Vibrational levels v = 0 to 5 of ¹³⁷Ba¹¹B

The ⁴Σ⁻ state of ¹³⁷Ba¹¹B, not rotating and with electron spin ignored, is modelled in cm⁻¹ on the whole line by

H = −2.002 d²/dx² + V, V = 19310y² + 2000y³ − 2200y⁴ − 2300y⁵, y = 1 − e⁻ˣ < 1.

Here x = 1.1(r − 2.562) for a bond length r in Å, and the reduced mass 10.19 u gives the kinetic coefficient K = 2.002. V was fitted to B3LYP/def2-TZVPP energies from 2.23 to 3.06 Å (rms error 3 cm⁻¹ about its unrounded minimum) and made to keep a single well outside that range; the rounded numbers define H.

Enclose the eigenvalues E₀ < … < E₅. Could a single Morse curve have these 6 levels? All claims are about this model, not about experiment.

Bounds, including derived ones and any figure marked "at least", are rounded outwards (lower ones down, upper ones up). Unless stated otherwise, widths and differences come from the printed numbers.

A lower bound on E₅ from a trial function needs one on E₆ first. The Morse curve M = 16800y² lies under V, since V − M ≈ 2510y² + 2000y³ − 2200y⁴ − 2300y⁵ is never negative for y ≤ 1 (Sturm's theorem). Its levels, 366.7893(v + ½) − 2.002(v + ½)², are lower bounds by the min–max principle: E₀ ≥ 182.8, E₁ ≥ 545.6, E₂ ≥ 904.4, E₃ ≥ 1259.2, E₄ ≥ 1610.0, E₅ ≥ 1956.7 and E₆ ≥ 2299.5.

As trial functions take φ_v = exp(−(97.5 − v)x − 97.7e⁻ˣ) L_v^(195 − 2v)(195.4e⁻ˣ), with L a Laguerre polynomial. They are the eigenfunctions of a Morse curve close to 19110(y + 0.00307)², and their mean energies ε and variances σ² are rational. Kato's inequalities, ε − σ²/(β − ε) ≤ E_v ≤ ε + σ²/(ε − α) for E_(v−1) ≤ α < ε < β ≤ E_(v+1), pass each level's best bound so far to its neighbour. Going down, the first step is 2099.622 − 210.3/(2299.5 − 2099.622) for E₅. Going up from E₀ ≤ 196.09, the first step is 585.070 + 84.59/388.98 for E₁.

v | ε | σ² | lower | upper
0 | 196.088 | 43.04 | 195.97 | 196.09
1 | 585.070 | 84.59 | 584.84 | 585.29
2 | 969.948 | 76.39 | 969.74 | 970.15
3 | 1350.688 | 70.45 | 1350.50 | 1350.88
4 | 1727.257 | 105.8 | 1726.97 | 1727.54
5 | 2099.622 | 210.3 | 2098.56 | 2100.19

Lehmann's method uses all functions at once: if (H − λ)(H − 2299.5) is negative on a j-dimensional space, at least j levels lie between λ and 2299.5, and as at most 6 lie below that, E_(6−j) > λ. Take exp(−(92.5 + k)x − 97.7e⁻ˣ) for k = 0, …, N − 1, which span φ₀ to φ₅ at N = 6. With Ritz values from above, the widths, in parts per million of the fundamental (389.1 cm⁻¹), are as follows. The first row is the table above, and the others are taken before rounding. Only the first row's time includes optimizing the exponents.

functions | E₀ | E₁ | E₂ | E₃ | E₄ | E₅ | time
one each | 310 | 1200 | 1100 | 980 | 1500 | 4200 | 500 ms
N = 6 | 0.0094 | 0.84 | 21 | 130 | 380 | 2300 | 7 ms
N = 10 | <0.001 | <0.001 | <0.001 | 0.0058 | 0.054 | 6.2 | 8 ms
N = 14 | <0.001 | <0.001 | <0.001 | <0.001 | <0.001 | <0.001 | 10 ms

Combining the same 6 functions divides the width by 33000 for E₀, and by 1.8 for E₅. For v = 2, ε is provably below E_v (by 0.029), so the mean alone would have been a false upper bound. The best of these enclosures for ¹³⁷Ba¹¹B, rounded outwards, are:

v | E_v | E_v − 2E_(v−1) + E_(v−2)
0 | [195.98581, 195.98582] | –
1 | [585.06964, 585.06965] | –
2 | [969.97655, 969.97656] | [−4.17694, −4.17690]
3 | [1350.68590, 1350.68591] | [−4.19758, −4.19754]
4 | [1727.17670, 1727.17671] | [−4.21857, −4.21853]
5 | [2099.42758, 2099.42759] | [−4.23994, −4.23990]

A Morse spectrum has equal second differences, so these levels are not one. Extrapolating it from the lowest three gives 10E₂ − 15E₁ + 6E₀ for v = 5. That lies in [2099.63561, 2099.63592], and is too high by at least 0.20 cm⁻¹.

Gaps and ratios use the printed bounds unless stated. Intermediate decimals and uncertified values are each rounded from full precision.